Proving the ground-state spin of a seven-site cluster with 11 bonds as the repulsion varies

The seven sites have one orbital each, and the 11 bonds are 1–2–3–4–5–6, 1–4, 1–6, 1–7, 2–4, 2–5 and 2–6. The Hamiltonian is H = −t Σ hᵢⱼ + U Σ nᵢ↑nᵢ↓, where hᵢⱼ = Σσ (c†ᵢσ cⱼσ + h.c.) hops along a bond. Here t = −1, so energies are in units of |t|.

E(S) is the finite model's lowest energy with six electrons and total spin S. Which spin is lowest at each point of 8 ≤ U ≤ 24?

Lower bounds are rounded down, intervals where the spin is proved are rounded inwards, and those that contain a crossing outwards. Percentages come from the printed intervals.

The one-electron levels are −2.296, −1.479, −0.788, −0.429, 0.561, 0.872 and 3.558, so six free electrons close a shell below a gap of 0.359. Values on a grid prove nothing in between, but each E is a minimum of functions linear in U, and so is concave. It therefore lies above the chord through any two lower bounds, between their points, and below the straight line ⟨H(U)⟩ of any one trial state, whose slope is that state's number of doubly occupied sites. The lower bounds below come from verified Cholesky factorizations (the numbers of multiplets are 490 for S = 0 and 588 for S = 1; 1 s in all), and the lines from the lowest state at each point, rounded upwards.

U | E(0) ≥ | line above E(0) | E(1) ≥ | line above E(1) | other spins ≥
8 | −4.5455 | −5.8902 + 0.1682U | −4.4230 | −5.5684 + 0.1432U | −4.1448
12 | −4.0784 | −5.0452 + 0.0806U | −4.0453 | −4.7732 + 0.0607U | −3.8980
14 | −3.9392 | −4.7798 + 0.0601U | −3.9434 | −4.5403 + 0.0427U | −3.8312
16 | −3.8337 | −4.5753 + 0.0464U | −3.8703 | −4.3722 + 0.0314U | −3.7839
24 | −3.5848 | −4.0849 + 0.0209U | −3.7108 | −4.0145 + 0.0127U | −3.6876

The lines above E(1) from U = 16 and 24 meet at U ≈ 19.128, at a height of −3.7716. The nearest rival chord, under the other spins, is at −3.7462 there and clears both ends too, so S = 1 on that whole interval. Between U = 12 and 14, the chord under E(1) minus the line −5.0452 + 0.0806U above E(0) goes from 0.0327 to −0.0266, which gives S = 0 from 12 up to 13.102. Between U = 14 and 12, the chord under E(0) minus the line −4.5403 + 0.0427U above E(1) goes from 0.0033 to −0.0505, which gives S = 1 from 14 down to 13.88. The points were chosen one at a time, each near the middle of a long stretch that was still open. Using every interval's chords and the lines from its two ends, they decide this much:

point added | proved | share of the range left open
8 and 24 | S = 0 on (8, 8.98); S = 1 on (22.61, 24) | 85%
16 | S = 0 on (8, 9.22); S = 1 on (15.38, 24) | 39%
12 | S = 0 on (8, 12.88); S = 1 on (14.79, 24) | 12%
14 | S = 0 on (8, 13.45); S = 1 on (13.88, 24) | 2.7%

The singlet and the triplet cross somewhere in 13.45 ≤ U ≤ 13.88. At U = 14 their lines' slopes are 0.0601 and 0.0427, so raising U favours the triplet.